Testing a bound from the variance for a particle on the 4-sphere

(a) A particle on the unit 4-sphere has H = −∇² + V with V = −(1/4) cos θ − cos²θ (ħ²/2m = 1), where θ is the angle from a pole. E₀ is its lowest energy. The ground state has no node, so work among functions of θ alone. Here ∇²ψ = ψ″ + 3ψ′ cot θ, with weight sin³θ. With c = cos θ ∈ [−1, 1], V = −c² − c/4. The state ψ = 1 + c/4 has mean energy η and variance σ². Let C = η − σ. Prove or refute the claim E₀ ≥ C.
(b) As in (a), with V = −9 cos θ − cos²θ (which becomes −c² − 9c).

Bounds are rounded outwards (lower ones down, upper ones up), energy variances are rounded up, and in the proof C is rounded towards E₀. Gaps and percentages come from the rounded numbers as printed.

(a) For ψ = 1 + c/4, Hψ = −c³/4 − 17c²/16 + 3c/4. Averaging over the normalized measure, ⟨cⁿ⁺²⟩/⟨cⁿ⟩ = (n + 1)/(n + 5) and odd moments vanish, so ⟨c²⟩ = 1/5, ⟨c⁴⟩ = 3/35 and ⟨c⁶⟩ = 1/21. Then
  ‖ψ‖² = ⟨c²/16 + c/2 + 1⟩ = 1/80 + 1 = 81/80
  (ψ, Hψ) = ⟨−c⁴/16 − 33c³/64 − 7c²/8 + 3c/4⟩ = −3/560 − 7/40 = −101/560
  ‖Hψ‖² = ⟨c⁶/16 + 17c⁵/32 + 193c⁴/256 − 51c³/32 + 9c²/16⟩ = 1/336 + 579/8960 + 9/80 = 4841/26880
so η = (−101/560)/(81/80) = −101/567 and σ² = (4841/26880)/(81/80) − (101/567)² < 0.147. Exactly, σ² = 751733/5143824, so C = −101/567 − √(751733/5143824) < −0.560. Some point of the spectrum lies within σ of η, but it need not be the lowest.

For real W(θ), integrating ‖ψ′ + Wψ‖² by parts gives H = A†A + U, with A = d/dθ + W and U = V + div W − W², where div W = W′ + 3W cot θ. As A†A ≥ 0, E₀ ≥ inf U, and a number lies under U if the difference can be written with no negative term. With W = ac sin θ, U = a²c⁴ + (−a² + 5a − 1)c² − c/4 − a, and inf U is largest near a = 0.261. For W = (c/4) sin θ,
  div W = 5c²/4 − 1/4 and W² = c²/16 − c⁴/16
  U = c⁴/16 + 3c²/16 − c/4 − 1/4
  U + 1/3 = c⁴/16 + 3c²/16 − c/4 + 1/12 = (3/16)(c − 2/3)² + c⁴/16 ≥ 0
so E₀ ≥ −1/3 > −0.334. That exceeds C, so the claim is true here. From above, E₀ ≤ η.

So −0.334 ≤ E₀ ≤ −0.178, a gap of 15% of the zero-point energy (1.04). Numerically (uncertified) E₀ ≈ −0.2082. On the same scale the lower bound misses it by 12%, and the upper by 2.9%. C ≈ −0.5604 lies below the numerical E₀ by 34% of that scale. The next level in this sector is near 3.57, against η ≈ −0.178.

(b) For ψ = 1 + c/4, (H + 1)ψ = −c³/4 − 13c²/4 − 31c/4 + 1. Averaging over the normalized measure, ⟨cⁿ⁺²⟩/⟨cⁿ⟩ = (n + 1)/(n + 5) and odd moments vanish, so ⟨c²⟩ = 1/5, ⟨c⁴⟩ = 3/35 and ⟨c⁶⟩ = 1/21. Then
  ‖ψ‖² = ⟨c²/16 + c/2 + 1⟩ = 1/80 + 1 = 81/80
  (ψ, (H + 1)ψ) = ⟨−c⁴/16 − 17c³/16 − 83c²/16 − 15c/2 + 1⟩ = −3/560 − 83/80 + 1 = −3/70
  ‖(H + 1)ψ‖² = ⟨c⁶/16 + 13c⁵/8 + 231c⁴/16 + 399c³/8 + 857c²/16 − 31c/2 + 1⟩ = 1/336 + 99/80 + 857/80 + 1 = 21761/1680
so η = −1 + (−3/70)/(81/80) = −197/189 and σ² = (21761/1680)/(81/80) − (8/189)² < 12.8. Exactly, σ² = 456917/35721, so C = −197/189 − √(456917/35721) < −4.618.

With W = a sin θ, U = (a² − 1)c² + (4a − 9)c − a², and inf U is largest near a = 1.70. For W = (5/3) sin θ,
  div W = 20c/3 and W² = 25/9 − 25c²/9
  U = 16c²/9 − 7c/3 − 25/9
  U + 32/9 = 16c²/9 − 7c/3 + 7/9 = (7/4)(c − 2/3)² + c²/36 ≥ 0
so E₀ ≥ −32/9 > −3.556. That exceeds C, so the claim is true here.

Upper bound. The mean energy of any trial state is at least E₀. Take ψ = 1 + c, so that ψ′ = −sin θ. Averaging over the normalized measure, ⟨cⁿ⁺²⟩/⟨cⁿ⟩ = (n + 1)/(n + 5) and odd moments vanish, so ⟨c²⟩ = 1/5 and ⟨c⁴⟩ = 3/35. Then
  norm = ⟨c² + 2c + 1⟩ = 1/5 + 1 = 6/5
  kinetic = ⟨−c² + 1⟩ = −1/5 + 1 = 4/5
  potential = ⟨−c⁴ − 11c³ − 19c² − 9c⟩ = −3/35 − 19/5 = −136/35
and E₀ ≤ (4/5 − 136/35)/(6/5) = −18/7 < −2.571.

A more flexible state does better. Take ψ = 1 + 5c/2 + 2c², so that ψ′ = (−4c − 5/2) sin θ. With ⟨c⁶⟩ = 1/21 as well,
  norm = ⟨4c⁴ + 10c³ + 41c²/4 + 5c + 1⟩ = 12/35 + 41/20 + 1 = 95/28
  kinetic = ⟨−16c⁴ − 20c³ + 39c²/4 + 20c + 25/4⟩ = −48/35 + 39/20 + 25/4 = 239/35
  potential = ⟨−4c⁶ − 46c⁵ − 401c⁴/4 − 389c³/4 − 46c² − 9c⟩ = −4/21 − 1203/140 − 46/5 = −1079/60
and E₀ ≤ (239/35 − 1079/60)/(95/28) = −937/285 < −3.287.

So −3.556 ≤ E₀ ≤ −3.287, a gap of 4.1% of the zero-point energy (6.64). Numerically (uncertified) E₀ ≈ −3.3583. On the same scale the lower bound misses it by 3.0%, and the upper bounds −2.571 and −3.287 by 12% and 1.1%. C ≈ −4.6188 lies below the numerical E₀ by 19% of that scale. The next level in this sector is near 3.70, against η ≈ −1.04.